Contact forces on a line: energy bounds for AABB and AAABB with masses 1 : 1

Particles on a continuous line, at zero total momentum, have H = Σpᵢ²/2mᵢ − Σgᵢⱼ δ(xᵢ − xⱼ), with ħ = 1, masses m_A = 1 and m_B = 1, and couplings g_AA = 1, g_AB = 3 and g_BB = 0. Like particles are bosons. Bound the bottom E of the spectrum of AABB and AAABB, and test its stability.

Bounds given as decimals are rounded outwards (lower ones down, upper ones up), and decimal values of ε down. Percentages come from the printed numbers.

Pairs. If the kinetic energy is shared out as Σaᵢⱼpᵢⱼ², with pᵢⱼ conjugate to xᵢ − xⱼ, each attractive pair contributes at least −g²/4a. With μ the reduced mass, the naive a = 1/[2μ(N − 1)], for N particles, drops the pairs' overall motion, and Hall and Post's a = (mᵢ + mⱼ)/(2μΣm) does not. Their optimized version also mixes spectators' momenta into each pᵢⱼ (particles are numbered alphabetically). Percentages are gaps to the best upper bound, relative to its size.
For AABB, the attractive pairs AA and AB get a = (1/3, 1/3) and E ≥ −3/4 + 4 × (−27/4) = −111/4 (121%), or a = (1/2, 1/2) and E ≥ −1/2 + 4 × (−9/2) = −37/2 (48%). With p₁₂ = (p₁ − p₂)/2 and p₁₃ = (p₁ − p₃)/2 − (7/230)p₂ + (5/46)p₄, the shares can be a = (0.24068, 0.67467), rounded down, and E ≥ −14.38 (15%).
For AAABB, the attractive pairs AA and AB get a = (1/4, 1/4) and E ≥ 3 × (−1) + 6 × (−9) = −57 (146%), or a = (2/5, 2/5) and E ≥ 3 × (−5/8) + 6 × (−45/8) = −285/8 (54%). With p₁₂ = (p₁ − p₂)/2 and p₁₄ = (p₁ − p₄)/2 − (4/65)(p₂ + p₃) + (3/65)p₅, the shares can be a = (0.1968, 0.5586), rounded down, and E ≥ −27.98 (21%).

Orderings. Cut space into the orderings of the particles, and split each contact's g into shares y and y′ for the two orderings that meet there. In one ordering, give the particles numbers u that step up by y from left to right. Completing the squares |∂ᵢΨ + 2mᵢuᵢΨ|², with Σmu shifted to 0, absorbs those shares and leaves the energy ε = −2[Σmu² − (Σmu)²/Σm], so E ≥ min ε. One choice is y = g/2. Another is Barta's, 2mᵢuᵢ = −∂ᵢ ln ψ for ψ = exp(−Σκᵢⱼ|xᵢ − xⱼ|) with κ = μg, and then ε is ψ's local energy. Mirror images are counted together.
For AABB, κ = 1/2 (AA), 3/2 (AB) and 0 (BB).
ordering | ε for y = g/2 | 2mu from ψ | its ε
AABB | −51/8 | −7/2, −5/2, 3, 3 | −73/4
ABAB | −45/2 | −7/2, 0, 1/2, 3 | −43/4
ABBA | −9 | −7/2, 0, 0, 7/2 | −49/4
BAAB | −25/2 | −3, −1/2, 1/2, 3 | −37/4
Halving is limited by ABAB, where u = (0, 3/2, 3, 9/2) and E ≥ −2[63/2 − 9²/4] = −45/2 (80%). Barta's choice is limited by AABB, and gives E ≥ −73/4 (46%).
For AAABB, κ = 1/2 (AA), 3/2 (AB) and 0 (BB).
ordering | ε for y = g/2 | 2mu from ψ | its ε
AAABB | −53/5 | −4, −3, −2, 9/2, 9/2 | −139/4
AABAB | −173/5 | −4, −3, 3/2, 1, 9/2 | −97/4
AABBA | −77/5 | −4, −3, 3/2, 3/2, 4 | −91/4
ABAAB | −147/5 | −4, −3/2, 0, 1, 9/2 | −79/4
ABABA | −45 | −4, −3/2, 0, 3/2, 4 | −73/4
BAAAB | −17 | −9/2, −1, 0, 1, 9/2 | −85/4
Halving is limited by ABABA, where u = (0, 3/2, 3, 9/2, 6) and E ≥ −2[135/2 − 15²/5] = −45 (94%). Barta's choice is limited by AAABB, and gives E ≥ −139/4 (50%).

Best shares. Maximizing min ε, with y + y′ ≥ g at each contact, is a convex problem, whose solution is rounded here. The last column compares its multipliers with the orderings' probabilities in the best one-term trial state, each rounded so that they add up to 1. For AABB:
ordering | y | ε | probability
AABB | 0.5, 2.24, 0 | −12.66 | 0.300 / 0.253
ABAB | 1.49, 0.76, 1.22 | −12.66 | 0.353 / 0.373
ABBA | 1.78, 0, 1.78 | −12.68 | 0.166 / 0.170
BAAB | 1.51, 0.5, 1.51 | −12.65 | 0.181 / 0.204
So E ≥ −12.68, and with six decimals in y, E ≥ −12.66 (1.0%, 0.05 s).
For AAABB:
ordering | y | ε | probability
AAABB | 0.5, 0.5, 2.55, 0 | −23.33 | 0.168 / 0.135
AABAB | 0.5, 1.805, 0.45, 1.427 | −23.33 | 0.202 / 0.193
AABBA | 0.5, 2.096, 0, 1.573 | −23.33 | 0.205 / 0.212
ABAAB | 1.138, 1.195, 0.5, 1.665 | −23.32 | 0.215 / 0.230
ABABA | 1.335, 0.904, 0.904, 1.335 | −23.33 | 0.112 / 0.126
BAAAB | 1.862, 0.5, 0.5, 1.862 | −23.32 | 0.098 / 0.104
So E ≥ −23.33 (0.78%, 0.03 s).

Upper bounds. The state exp(−Σ c × gap between neighbours) is continuous if each rate c depends only on the two groups that the gap separates, and an ordering then has weight Π1/c, as does its mirror image.
For AABB, ψ has c = 7/2 (A|ABB), 3 (B|AAB), 6 (AA|BB) and 7/2 (AB|AB), and the weighted mean of its ε gives E ≤ −12.34. Rates (3.5, 3.2, 5.6, 3.8) give −12.47, and a sum of six such terms gives −12.53 (1.5 s).
For AAABB, ψ has c = 4 (A|AABB), 9/2 (B|AAAB), 7 (AA|ABB), 11/2 (AB|AAB) and 9 (BB|AAA), and the weighted mean of its ε gives E ≤ −22.92. Rates (4.1, 4.5, 6.9, 5.8, 8.3) give −23.09, and a sum of six such terms gives −23.15 (2.3 s).

Result. The same method bounds the fragments, whose energies are the break-up thresholds. For AABB, −12.66 ≤ E ≤ −12.53. The thresholds obey E(AAB) ≥ −5.82, E(ABB) ≥ −4.83, E(AB) + E(AB) ≥ −4.50 and E(BB) + E(AA) ≥ −0.25, so AABB is stable by at least 6.7. For AAABB, −23.33 ≤ E ≤ −23.15. The thresholds obey E(AABB) ≥ −12.66, E(AAAB) ≥ −10.92, E(AAB) + E(AB) ≥ −8.07 and E(ABB) + E(AA) ≥ −5.08, and the rest are no lower than the last, so AAABB is stable by at least 10.